Closing an energy window from both sides: one C=C bond and two C–F σ bonds of tetrafluoroethylene with its F1–C2–C4–F5 dihedral at 80°

Tetrafluoroethylene (C₂F₄, SMILES FC(F)=C(F)F, with its heavy atoms numbered from the left), turned about its C2–C4 bond so that the dihedral F1–C2–C4–F5 is 80° (from 0°). Bond lengths in Å: C2–F3, C4–F5 1.32; C2–C4 1.33. We keep 8 electrons in 8 localized RHF/6-31G orbitals, and freeze the other 40. Filled in the mean field: 1 = σ(C2–F3), 2 = σ(C4–F5), 3 = σ(C2–C4), 4 = π(C2–C4). Empty: 5 = π*(C2–C4), 6 = σ*(C2–F3), 7 = σ*(C4–F5), 8 = σ*(C2–C4).

H = Σ h_pq E_pq + ½ Σ (pq|rs)(E_pq E_rs − δ_qr E_ps), where E_pq = a_p†a_q + b_p†b_q, and a and b annihilate up and down electrons. Our bounds are for this finite model, defined by these rounded integrals, with h_pq = h_qp, (pq|rs) = (qp|rs) = (rs|pq) and all others zero. Repulsion integrals under 15 were replaced by their mean field. All energies are in millihartree.
h11 = −4113, h22 = −4113, h33 = −4446, h44 = −3515, h55 = −3164, h66 = −2969, h77 = −2969, h88 = −3113, h12 = 23, h13 = −104, h14 = −108, h16 = −222, h17 = −19, h18 = −30, h23 = −104, h24 = −108, h26 = −19, h27 = −222, h28 = 30, h34 = −67, h36 = −23, h37 = −23, h56 = 48, h57 = −48, h67 = 81, h68 = −89, h78 = 89
(11|11) = 905, (11|22) = 211, (11|33) = 392, (11|44) = 372, (11|55) = 390, (11|66) = 732, (11|77) = 229, (11|88) = 407, (22|22) = 905, (22|33) = 392, (22|44) = 372, (22|55) = 390, (22|66) = 229, (22|77) = 732, (22|88) = 407, (33|33) = 771, (33|44) = 548, (33|55) = 517, (33|66) = 451, (33|77) = 451, (33|88) = 691, (44|44) = 492, (44|55) = 478, (44|66) = 407, (44|77) = 407, (44|88) = 529, (55|55) = 483, (55|66) = 420, (55|77) = 420, (55|88) = 521, (66|66) = 679, (66|77) = 252, (66|88) = 462, (77|77) = 679, (77|88) = 462, (88|88) = 673
(16|16) = 191, (27|27) = 191, (34|34) = 71, (35|35) = 30, (36|36) = 26, (37|37) = 26, (38|38) = 145, (45|45) = 141, (46|46) = 19, (47|47) = 19, (48|48) = 33, (56|56) = 25, (57|57) = 25, (58|58) = 41, (68|68) = 28, (78|78) = 28
(11|14) = 19, (11|16) = −132, (11|17) = 19, (11|18) = −15, (11|27) = 25, (11|34) = 17, (11|36) = 44, (11|37) = −19, (11|38) = 78, (11|45) = 105, (11|56) = 35, (22|16) = 25, (22|24) = 19, (22|26) = 19, (22|27) = −132, (22|28) = 15, (22|34) = 17, (22|36) = −19, (22|37) = 44, (22|38) = −78, (22|45) = −105, (22|57) = −35, (33|16) = 86, (33|18) = 23, (33|27) = 86, (33|28) = −23, (33|36) = −27, (33|37) = −27, (33|68) = 15, (33|78) = −15, (44|16) = 67, (44|27) = 67, (55|16) = 58, (55|27) = 58, (66|16) = −32, (66|17) = 15, (66|27) = 30, (66|28) = −17, (66|36) = 29, (66|37) = −21, (66|38) = 96, (66|45) = 115, (66|56) = 16, (66|78) = −18, (77|16) = 30, (77|18) = 17, (77|26) = 15, (77|27) = −32, (77|36) = −21, (77|37) = 29, (77|38) = −96, (77|45) = −115, (77|57) = −16, (77|68) = 18, (88|16) = 87, (88|18) = 16, (88|27) = 87, (88|28) = −16, (88|36) = −22, (88|37) = −22
(14|56) = 15, (16|38) = 30, (16|45) = 30, (16|56) = −17, (18|68) = 16, (24|57) = −15, (27|38) = −30, (27|45) = −30, (27|57) = 17, (28|78) = 16, (34|56) = 17, (34|57) = −17, (34|58) = 49, (35|48) = 31, (36|68) = 18, (37|78) = −18, (38|45) = 110, (38|68) = −16, (38|78) = −16, (45|68) = −15, (45|78) = −15, (46|56) = 19, (47|57) = −19

We want a narrow window on the energy E of the lowest singlet. Is the lower bound or the trial state more at fault? The variational 2-RDM (two-electron reduced density matrix) lower bound, or bootstrap, is a semidefinite program. Its unknowns are the one- and two-body moments (expectation values), and it minimizes ⟨H⟩ under conditions that the true state meets. The moments that it finds, the minimizer, need not be those of any state. They can be taken real, and averaged over spin rotations. We start with the sum rules ⟨N⟩ = 8, ⟨E_pq N⟩ = 8⟨E_pq⟩ and ⟨S²⟩ = 0, and with ⟨O†O⟩ ≥ 0 for every O that removes two electrons (the P condition), adds two (Q) or moves one (G). At each step we try further conditions, going on to larger ones, up to a limit, if none gains much. We shortlist them by their results, and from that list keep the cheapest that gains at least three quarters as much as the best. We then try some larger trial states, and take the smallest that would gain more than that condition did. As if full CI were out of reach, we allow at most 1499 coefficients.

For orbital 1, say, α1 = a1†a1, β1 = b1†b1, α1′ = 1 − α1, n1 = E11, m1 = 2 − n1, S1 is its spin, and z1, s1 and d1 project on zero, single and double occupation. A configuration lists the number of electrons in each orbital. The upper bound comes from a cheap configuration-interaction (CI) trial state, here CI in the configurations 22220000, 22202000, 22111001, 02220200, 20220020, 22020002, 12211100 and 21211010, at −20371.062. Its main configurations, with their weights rounded down, are 22220000 95.7%, 22202000 2.1%, 22111001 0.66%, 02220200 0.55%, 20220020 0.55%, 22020002 0.23%. We start from the minimizer's likeliest configuration, and add others, now and later, in order of their gains in perturbation theory. Numbers are computed in floating point unless they are called proved. Proved bounds are rounded outwards. Unproved energies and gains can be off by 1 in their last digit, as we round them so that they add up. Working uses the printed numbers, an expectation value given without working uses the unrounded moments, and a 0 may be a small number rounded.

Step 1. P, Q and G give −20387.789, which leaves a gap of 16.727. We show a few of the moments, rounded, in units of 10⁻⁴. We mostly pick ones that differ a lot from the trial state's, or that a test below depends on.
moment | meaning | trial state | minimizer
m4 | holes in π(C2–C4) | 505 | 926
n5 | electrons in π*(C2–C4) | 505 | 839
z3 | σ(C2–C4) empty | 23 | 44
m3n8 | holes in σ(C2–C4) times electrons in σ*(C2–C4) | 159 | 236
m4n8 | holes in π(C2–C4) times electrons in σ*(C2–C4) | 67 | 148
S3·S4 | spin correlation of σ(C2–C4) and π(C2–C4) | −32 | −56
E54² | a pair from π(C2–C4) to π*(C2–C4) | −2859 | −3492
Against the trial state, the minimizer changes the terms of H that move no electrons by +36.82. Among the others, it saves most on moving a pair from π(C2–C4) to π*(C2–C4) (−8.92), then two electrons from σ(C2–C4) and π(C2–C4) to π*(C2–C4) and σ*(C2–C4) (−5.12), then an electron from π*(C2–C4) to σ*(C2–F3) (−4.39).
With K = n5 + n6 + n7 + n8 electrons excited, ⟨K(K − 1)⟩/⟨K⟩ would be 1 for double excitations alone. It is 1.00 in the trial state and 1.90 in the minimizer, whose excitations come in larger bunches.

Erdahl's T1 condition is ⟨O†O + OO†⟩ ≥ 0 for any sum O of products of three annihilators. The three-body terms cancel. T2 is like T1, but for products of a creator followed by two annihilators. The negative eigenvalues of the whole T1 matrix, over spin orbitals, add up to −2306 in those units, with most weight on products of the orbitals 348 (5%), 156 (4%), 257 (4%) and 345 (4%). Those of T2 add up to −11298, led by 5†45 (1%), 4†16 (1%), 4†27 (1%) and 6†16 (1%).

To find the numbered tests, we scan thousands of simple inequalities at the minimizer, and pick a few that it breaks, favouring short ones with a large estimated gain.

(1) The spin of σ(C2–C4) can't pair fully with π(C2–C4) and σ*(C2–C4) at once. They have spin j ≤ 1, and its product with a spin ½ is at least −(j + 1)/2. So S3·(S4 + S8) ≥ −s3.
⟨s3 + S3·S4 + S3·S8⟩ = 68 + (−56) + (−41) = −29, which is impossible. The trial state gives 0.

(2) An odd number of electrons in σ(C2–C4), π(C2–C4) and σ*(C2–C4) leaves a net spin. With Y = m3 + m4 − n8 − 1 and T = S3 + S4 + S8, Y + 2Tz is odd, so its square is at least 1, and averaging over rotations gives 3Y² + 4T² ≥ 3.
⟨Y²⟩ = ⟨1 − m3 − m4 + 3 n8 + 2 z3 + 2 z4 + 2 d8 + 2 m3m4 − 2 m3n8 − 2 m4n8⟩ = 10000 − 157 − 926 + 3(158) + 2(44) + 2(393) + 2(41) + 2(108) − 2(236) − 2(148) = 9795
⟨T²⟩ = ⟨¾ s3 + ¾ s4 + ¾ s8 + 2 S3·S4 + 2 S3·S8 + 2 S4·S8⟩ = ¾(68) + ¾(141) + ¾(77) + 2(−56) + 2(−41) + 2(29) = 78.5
⟨3Y² + 4T² − 3⟩ = 3(9795) + 4(78.5) − 30000 = −301, which is impossible. The trial state gives 0.

T2′ extends T2 by letting each of its two squares add its own single annihilators, on any of the same orbitals, to O. Braces limit O to some orbitals. Three sets in braces give the orbitals for each of O's three factors. Doublet or quartet limits O to that spin. We can ask that a few orbitals have a positive reduced density matrix, with only the electron numbers and spins that the other orbitals can complete. Its higher moments are new unknowns, shared with any other condition on those orbitals.
A condition's cost is its number of Lagrange multipliers: one for an equation or inequality, and r(r + 1)/2 for each spin block with r rows, which makes 6304 for P, Q and G. Its least eigenvalue is that of its matrix at the current minimizer, in the moments' units, with a row for each distinct product of operators. Its gain is the rise in the bound when we add it and solve again. A density matrix has a row for each allowed state. Higher moments are chosen to make the least eigenvalue as large as possible, even where kept conditions share them.
To search for good orbitals for a type of condition, we estimate the gains of many choices, solve with up to three of the most promising, and list the best. Other candidates may just take the orbitals of a numbered test. In all we solve with 11 conditions, and list 7.
condition | cost | least eigenvalue | gain
(2) alone | 1 | – | 0.248
quartet T1 on {3,4,6,7,8} | 55 | −15 | 0.314
T2 on {5,7,8}†{8}{3,4} | 99 | −15 | 0.277
density matrix of {3,4,8} | 105 | −1.3 | 0.846
T1 on {3}{1,3,4}{5,7,8} | 141 | −22 | 0.466
(1) for every choice of orbitals | 168 | – | 0.483
T2′ on {3,5}†{3,5}{4,8} | 336 | −18 | 0.583
We keep the density matrix of {3,4,8}, and the gap falls to 15.881.

We can also lower the upper bound. The trial state has 11 coefficients, one for each spin-adapted configuration, and we try some with more.
trial state | coefficients | fall in energy
the same CI with 12120101, 21120011, 22201100 and 22201010 added | 17 | 2.868
the same CI with 12120101, 21120011, 22201100, 22201010, 22002002, 22200002, 02202200 and 20202020 added | 21 | 5.038
multireference CISD (up to two electrons moved from 22220000, 22202000 or 22111001) | 560 | 9.378
CI with at most two singly occupied orbitals | 630 | −9.138
We move to the same CI with 12120101, 21120011, 22201100 and 22201010 added, at −20373.930, and the gap falls to 13.013.

Step 2.
moment | meaning | trial state | minimizer
m4 | holes in π(C2–C4) | 599 | 900
n5 | electrons in π*(C2–C4) | 583 | 824
z3 | σ(C2–C4) empty | 22 | 41
m4n5 | holes in π(C2–C4) times electrons in π*(C2–C4) | 1090 | 1544
E54² | a pair from π(C2–C4) to π*(C2–C4) | −3060 | −3523
⟨K(K − 1)⟩/⟨K⟩ is 1.88, against 1.00 in the trial state.

The negative eigenvalues of T1 add up to −2297, led by 345 (4%), 167 (4%), 267 (4%) and 126 (3%). Those of T2 add up to −10945, led by 5†45 (2%), 6†16 (1%), 7†27 (1%) and 4†45 (1%).

(3) The spin of π*(C2–C4) can couple to σ(C2–C4) only while that holds one electron, and S3·S5 is −¾ in a singlet and ¼ in a triplet. So S3·S5 ≤ ¼ s3.
⟨¼ s3 − S3·S5⟩ = ¼(81) − 23 = −2.75, which is impossible. The trial state gives 1.2. Mixing in 2.75/3.95 ≈ 70% of the trial state would repair it, so alone it can close at most that much of the gap.

(4) This tests the amplitude for moving two electrons from π(C2–C4) and π*(C2–C4) to σ(C2–C4) and σ*(C2–C4) with the T1 operators u = a3b3a8, v = a3a4b5 and w = a2a3b7, writing (u,v) for ⟨u†v + vu†⟩.
(u,u) = ⟨α3β3α8 + α3′β3′α8′⟩ = ⟨½ n8 + z3 − ½ m3n8⟩ = ½(157) + 41 − ½(226) = 6.5
(v,v) = ⟨α3α4β5 + α3′α4′β5′⟩ = ⟨½ n5 + ¼ m3m4 − ¼ m3n5 − ¼ m4n5 + ⅓ S3·S4 − ⅓ S3·S5 − ⅓ S4·S5⟩ = ½(824) + ¼(111) − ¼(131) − ¼(1544) + ⅓(−39) − ⅓(23) − ⅓(−34) ≈ 11.7
(w,w) = ⟨α2α3β7 + α2′α3′β7′⟩ = ⟨½ n7 + ¼ m2m3 − ¼ m2n7 − ¼ m3n7 + ⅓ S2·S3 − ⅓ S2·S7 − ⅓ S3·S7⟩ = ½(212) + ¼(130) − ¼(319) − ¼(128) + ⅓(1) − ⅓(−4) − ⅓(−3) ≈ 29.4
(u,v) = ⟨−a8†b3†b5a4⟩ = ⟨−⅙ E34E85 − ⅓ E84E35⟩ = −⅙(−56) − ⅓(−11) = 13
(u,w) = ⟨a8†b3†b7a2⟩ = ⟨⅙ E32E87 + ⅓ E82E37⟩ = ⅙(6) + ⅓(9) = 4
(v,w) = ⟨−a2†b7†b5a4⟩ = ⟨−⅓ E24E75 − ⅙ E74E25⟩ = −⅓(38) − ⅙(−12) ≈ −10.7
For O = 3u − 3v − w, (O,O) = 9(6.5) + 9(11.7) + 29.4 − 18(13) − 6(4) + 6(−10.7) = −129, which is impossible. The trial state gives 151. So alone it can close at most 129/280 ≈ 46% of the gap.

We solve with 11 conditions, and list 8.
condition | cost | least eigenvalue | gain
(4) alone | 1 | – | 0.066
(3) alone | 1 | – | 0.007
T1 on {2,3}{3,4}{5,7,8} | 276 | −15 | 0.204
T2′ on {3,5}†{3,5}{4,8} | 336 | −6.0 | 0.056
density matrices of {1,3,6}, {2,3,7}, {2,5,7} and {6,7,8} | 420 | −2.2 | 0.589
quartet T1 on {2,3,4,5,6,7,8} | 630 | −16 | 0.605
T1 on {1,3,4,5,6} | 875 | −18 | 0.610
T2′ on {1,6}†{1,6}{4,5,6,8} | 925 | −8.0 | 0.234
We keep the density matrices of {1,3,6}, {2,3,7}, {2,5,7} and {6,7,8}, and the gap falls to 12.424.

trial state | coefficients | fall in energy
CI with a fixed number of electrons in each group of orbitals (2 in {1,6}, 2 in {2,7}, 2 in {3,8}, 2 in {4,5}) | 150 | 1.281
CISD (up to two electrons moved from 22220000) | 153 | 3.780
multireference CISD (up to two electrons moved from 22220000, 22202000 or 22111001) | 560 | 6.510
CISDT (up to three electrons moved from 22220000) | 569 | 3.916
We move to CI with a fixed number of electrons in each group of orbitals (2 in {1,6}, 2 in {2,7}, 2 in {3,8}, 2 in {4,5}), at −20375.211, and the gap falls to 11.143.

Step 3.
moment | meaning | trial state | minimizer
m4 | holes in π(C2–C4) | 563 | 911
n5 | electrons in π*(C2–C4) | 563 | 834
m1n7 | holes in σ(C2–F3) times electrons in σ*(C4–F5) | 2 | 93
m2n6 | holes in σ(C4–F5) times electrons in σ*(C2–F3) | 2 | 100
E54² | a pair from π(C2–C4) to π*(C2–C4) | −3050 | −3531
Against the trial state, the minimizer changes the terms of H that move no electrons by +28.86. Among the others, it saves most on moving a pair from π(C2–C4) to π*(C2–C4) (−6.78), then an electron from π*(C2–C4) to σ*(C2–F3) (−4.48), then an electron from π*(C2–C4) to σ*(C4–F5) (−4.48).
⟨K(K − 1)⟩/⟨K⟩ is 1.64, against 1.06 in the trial state.

The negative eigenvalues of T1 add up to −1645, led by 267 (4%), 156 (4%), 126 (4%) and 167 (4%). Those of T2 add up to −7399, led by 5†45 (2%), 4†16 (2%), 4†45 (2%) and 6†16 (1%).

(5) This tests the amplitude for moving an electron from σ(C2–F3) to σ(C4–F5) with the T1 operators u = a1a6a7, v = a2a6a7 and w = a1a7a8.
(u,u) = ⟨α1α6α7 + α1′α6′α7′⟩ = ⟨½ m1 − ¼ m1n6 − ¼ m1n7 + ¼ n6n7 + ⅓ S1·S6 + ⅓ S1·S7 + ⅓ S6·S7⟩ = ½(171) − ¼(313) − ¼(93) + ¼(96) + ⅓(−5) + ⅓(−4) + ⅓(−5) ≈ 3.3
(v,v) = ⟨α2α6α7 + α2′α6′α7′⟩ = ⟨½ m2 − ¼ m2n6 − ¼ m2n7 + ¼ n6n7 + ⅓ S2·S6 + ⅓ S2·S7 + ⅓ S6·S7⟩ = ½(168) − ¼(100) − ¼(308) + ¼(96) + ⅓(−2) + ⅓(−5) + ⅓(−5) = 2
(w,w) = ⟨α1α7α8 + α1′α7′α8′⟩ = ⟨½ m1 − ¼ m1n7 − ¼ m1n8 + ¼ n7n8 + ⅓ S1·S7 + ⅓ S1·S8 + ⅓ S7·S8⟩ = ½(171) − ¼(93) − ¼(81) + ¼(94) + ⅓(−4) + ⅓(0) + ⅓(0) ≈ 64
(u,v) = ⟨−a2†a1 + a2†a1α6 + a2†a1α7⟩ = ⟨−½ E21 + ⅙ E21n6 + ⅙ E21n7 − ⅙ E61E26 − ⅙ E71E27⟩ = −½(−23) + ⅙(−11) + ⅙(−10) − ⅙(6) − ⅙(6) = 6
(u,w) = ⟨a8†a6α1′ − a8†a6α7⟩ = ⟨⅙ E86m1 − ⅙ E86n7 + ⅙ E81E16 + ⅙ E76E87⟩ = ⅙(4) − ⅙(−40) + ⅙(1) + ⅙(23) ≈ 11.3
(v,w) = ⟨−a1†a8†a6a2⟩ = ⟨−⅙ E12E86 + ⅙ E82E16⟩ = −⅙(6) + ⅙(−5) ≈ −1.8
For O = 5u − 5v − w, (O,O) = 25(3.3) + 25(2) + 64 − 50(6) − 10(11.3) + 10(−1.8) = −234.5, which is impossible. The trial state gives 69. So alone it can close at most 234.5/303.5 ≈ 77% of the gap.

We solve with 11 conditions, and list 7.
condition | cost | least eigenvalue | gain
(5) alone | 1 | – | 0.023
(5) with any coefficients | 6 | −4.3 | 0.024
quartet T1 on {1,2,4,6,7,8} | 210 | −12 | 0.246
T1 on {1,4,5,6} | 220 | −16 | 0.273
T1 on {1,3,4,5,6} | 875 | −18 | 0.550
T1 on {1,4,6}{1,5,6}{1,3,5,6,8} | 1171 | −17 | 0.567
T2 on {1,5,6,7}†{1,6}{4,5,6} | 1200 | −17 | 0.297
We keep T1 on {1,3,4,5,6}, and the gap falls to 10.593.

trial state | coefficients | fall in energy
CISD (up to two electrons moved from 22220000) | 153 | 2.499
the same CI with 22201100, 22201010, 22200002, 22022000, 21212000, 12212000, 22020200 and 22020020 added | 158 | 3.557
multireference CISD (up to two electrons moved from 22220000 or 22202000) | 261 | 4.597
CISDTQ (up to four electrons moved from 22220000) | 1195 | 5.796
We move to CISD (up to two electrons moved from 22220000), at −20377.710, and the gap falls to 8.094.

Step 4.
moment | meaning | trial state | minimizer
m4 | holes in π(C2–C4) | 682 | 908
n5 | electrons in π*(C2–C4) | 642 | 828
m2n6 | holes in σ(C4–F5) times electrons in σ*(C2–F3) | 1 | 94
E76 | an electron from σ*(C2–F3) to σ*(C4–F5) | −30 | −74
E54² | a pair from π(C2–C4) to π*(C2–C4) | −3134 | −3529
⟨K(K − 1)⟩/⟨K⟩ is 1.59, against 1.00 in the trial state.

The negative eigenvalues of T1 add up to −1491, led by 126 (4%), 127 (4%), 267 (4%) and 167 (4%). Those of T2 add up to −6532, led by 4†27 (2%), 4†45 (2%), 7†27 (1%) and 5†45 (1%).

(6) This tests the amplitude for moving an electron from σ*(C2–F3) to σ*(C4–F5) with the T1 operators u = a1a2a6, v = a1a2a7 and w = a1a7a8.
(u,u) = ⟨α1α2α6 + α1′α2′α6′⟩ = ⟨½ n6 + ¼ m1m2 − ¼ m1n6 − ¼ m2n6 + ⅓ S1·S2 + ⅓ S1·S6 + ⅓ S2·S6⟩ = 24
(v,v) = ⟨α1α2α7 + α1′α2′α7′⟩ = ⟨½ n7 + ¼ m1m2 − ¼ m1n7 − ¼ m2n7 + ⅓ S1·S2 + ⅓ S1·S7 + ⅓ S2·S7⟩ = 25
(w,w) = ⟨α1α7α8 + α1′α7′α8′⟩ = ⟨½ m1 − ¼ m1n7 − ¼ m1n8 + ¼ n7n8 + ⅓ S1·S7 + ⅓ S1·S8 + ⅓ S7·S8⟩ = 62
(u,v) = ⟨a7†a6 − a7†a6α1′ − a7†a6α2′⟩ = ⟨½ E76 − ⅙ E76m1 − ⅙ E76m2 − ⅙ E71E16 − ⅙ E72E26⟩ = −29
(u,w) = ⟨a7†a8†a6a2⟩ = ⟨⅙ E72E86 − ⅙ E82E76⟩ = 1
(v,w) = ⟨a8†a2α1′ − a8†a2α7⟩ = ⟨⅙ E82m1 − ⅙ E82n7 + ⅙ E81E12 + ⅙ E72E87⟩ = 14
For O = 4u + 4v − w, (O,O) = 16(24) + 16(25) + 62 + 32(−29) − 8(1) − 8(14) = −202, which is impossible. The trial state gives 135.

We solve with 9 conditions, and list 6.
condition | cost | least eigenvalue | gain
(6) with any coefficients | 6 | −6.1 | 0.034
T1 on {1}{6,7,8}{2,3,5,6,7} | 429 | −7.9 | 0.132
T1 on {1,4,6}{1,5,6}{1,3,5,6,8} | 1171 | −8.9 | 0.183
T2 on {5,6,7,8}†{3,4}{5,7,8} | 1476 | −9.8 | 0.222
T2′ on {2,4,5,7}†{2,7}{2,4,5} | 1588 | −14 | 0.223
quartet T1 | 1596 | −18 | 0.861
We keep quartet T1, and the gap falls to 7.233.

trial state | coefficients | fall in energy
the same CI with 22002002, 02202200 and 20202020 added | 156 | 1.791
multireference CISD (up to two electrons moved from 22220000 or 22202000) | 261 | 2.098
multireference CISD (up to two electrons moved from 22220000, 22202000 or 22111001) | 560 | 2.730
CISDT (up to three electrons moved from 22220000) | 569 | 0.136
We move to the same CI with 22002002, 02202200 and 20202020 added, at −20379.501, and the gap falls to 5.442.

Step 5. The unit is now 10⁻⁵.
moment | meaning | trial state | minimizer
d8 | σ*(C2–C4) doubly occupied | 271 | 371
m4 | holes in π(C2–C4) | 7556 | 8922
n5 | electrons in π*(C2–C4) | 7130 | 8235
S5·S8 | spin correlation of π*(C2–C4) and σ*(C2–C4) | −361 | −423
E54² | a pair from π(C2–C4) to π*(C2–C4) | −33434 | −35384
Against the trial state, the minimizer changes the terms of H that move no electrons by +15.60. Among the others, it saves most on moving a pair from π(C2–C4) to π*(C2–C4) (−2.75), then two electrons from σ(C2–C4) and π(C2–C4) to π*(C2–C4) and σ*(C2–C4) (−2.01), then a pair from σ(C4–F5) to σ*(C4–F5) (−1.97).
⟨K(K − 1)⟩/⟨K⟩ is 1.52, against 1.04 in the trial state.

The negative eigenvalues of T1 add up to −6996, led by 247 (5%), 257 (4%), 267 (4%) and 445 (4%). Those of T2 add up to −41731, led by 4†45 (2%), 5†45 (2%), 4†27 (2%) and 7†27 (2%).

(7) The spin of σ*(C2–C4) can't pair fully with σ(C2–C4) and π*(C2–C4) at once. They have spin j ≤ 1. So S8·(S3 + S5) ≥ −s8.
⟨s8 + S3·S8 + S5·S8⟩ = 767 + (−393) + (−423) = −49, which is impossible. The trial state gives 23.2.

We solve with 9 conditions, and list 6.
condition | cost | least eigenvalue | gain
density matrix of {3,5,8} | 105 | −2.2 | 0.063
T1 on {2,4,5,7} | 220 | −109 | 0.117
T2′ on {2,4,5,7}†{2,7}{2,4,5} | 1588 | −144 | 0.235
density matrices of {2,4,5,7} and {3,4,5,8} | 1890 | −3.8 | 0.894
T2′ on {2,5,6,7}†{2,7}{2,4,5,7} | 1921 | −129 | 0.260
T2 on {2,4,7}†{2,7}{2,3,4,5,6} | 2031 | −153 | 0.254
We keep the density matrices of {2,4,5,7} and {3,4,5,8}, and the gap falls to 4.548.

trial state | coefficients | fall in energy
the same CI with 02111201, 20111021 and 00220220 added | 161 | 0.614
multireference CISD (up to two electrons moved from 22220000 or 22202000) | 261 | 0.307
multireference CISD (up to two electrons moved from 22220000, 22202000 or 22111001) | 560 | 0.939
CISDTQ (up to four electrons moved from 22220000) | 1195 | 1.506
We move to multireference CISD (up to two electrons moved from 22220000, 22202000 or 22111001), at −20380.440, and the gap falls to 3.609.

Step 6. The unit is now 10⁻⁴.
moment | meaning | trial state | minimizer
m4 | holes in π(C2–C4) | 774 | 860
m4n6 | holes in π(C2–C4) times electrons in σ*(C2–F3) | 66 | 166
n6n7 | electrons in σ*(C2–F3) times electrons in σ*(C4–F5) | 2 | 74
E54² | a pair from π(C2–C4) to π*(C2–C4) | −3363 | −3484
E83E54 | electrons from σ(C2–C4) to σ*(C2–C4) and from π(C2–C4) to π*(C2–C4) | −1461 | −1519
⟨K(K − 1)⟩/⟨K⟩ is 1.44, against 1.05 in the trial state.

The negative eigenvalues of T1 add up to −503, led by 247 (5%), 168 (4%), 267 (4%) and 257 (4%). Those of T2 add up to −2929, led by 6†16 (2%), 5†45 (2%), 7†27 (2%) and 4†16 (2%).

We solve with 14 conditions, and list 9.
condition | cost | least eigenvalue | gain
density matrices of {1,2,3}, {1,2,4}, {1,5,6} and {5,6,7} | 420 | −0.44 | 0.072
density matrix of {1,3,4,6} | 945 | −0.27 | 0.332
T2′ on {2,5,6,7}†{2,7}{2,4,5,7} | 1921 | −2.6 | 0.013
T1 on {2,3,4}{3,7,8}{2,3,5,6,7,8} | 2629 | −9.7 | 0.238
T2 on {1,3,5,6,7,8}†{2,8}{2,3,7} | 2676 | −4.8 | 0.019
T1 on {2,3,4,5,7,8} | 2695 | −8.5 | 0.284
T2 on {1,2,3,4,6,7,8}†{1,2,6}{1,2,6,7} | 6468 | −8.2 | 0.045
all of T1 | 15792 | −20 | 1.347
T2 on {1,2,4,5,6,7,8}†{5,6,7}{1,2,4,6} | 16044 | −13 | 0.279
The last addition has cut the gain of T2′ on {2,5,6,7}†{2,7}{2,4,5,7} from 0.260 to 0.013. We keep all of T1, and the gap falls to 2.262.

trial state | coefficients | fall in energy
the same CI with 00220220, 02020202 and 20020022 added | 563 | 0.332
the same CI with 00220220, 02020202, 20020022, 02201210, 20201120, 01211210, 10211120, 01120211 and 10120121 added | 573 | 0.437
CISDTQ (up to four electrons moved from 22220000) | 1195 | 0.567
The condition gained more, so the trial state stays.

We stop here, at our limit of six steps.

These six additions cost 20678. Leaving out each addition in turn would lose 0.000, 0.000, 0.000, 0.000, 0.142 and 1.347. So quartet T1, for one, could now be dropped. For comparison, with the last trial state, P, Q and G would leave 2.444 with all of T1 at a cost of 15792, or 0.715 with all of T2′ at a cost of 164856.

For the conditions that we kept, the Lagrange multipliers write H as a constant plus terms with nonnegative expectation values (a sum-of-squares certificate, too long to print). Rounding them and the trial state, checking in exact arithmetic and rounding the result outwards proves −20382.703 ≤ E ≤ −20380.439.
Evaluating the certificate in the trial state shows where the remaining gap is, rounded so as to add up: 0.090 in P, 0.128 in Q, 1.034 in G, 0.001 in the density matrices of {1,3,6}, {2,3,7}, {2,5,7} and {6,7,8}, 0.095 in quartet T1, 0.105 in the density matrices of {2,4,5,7} and {3,4,5,8} and 0.809 in all of T1. The other conditions have under 0.001 each. Full CI, which is affordable here, gives −20381.044, so 0.604 of the gap is the trial state's own error.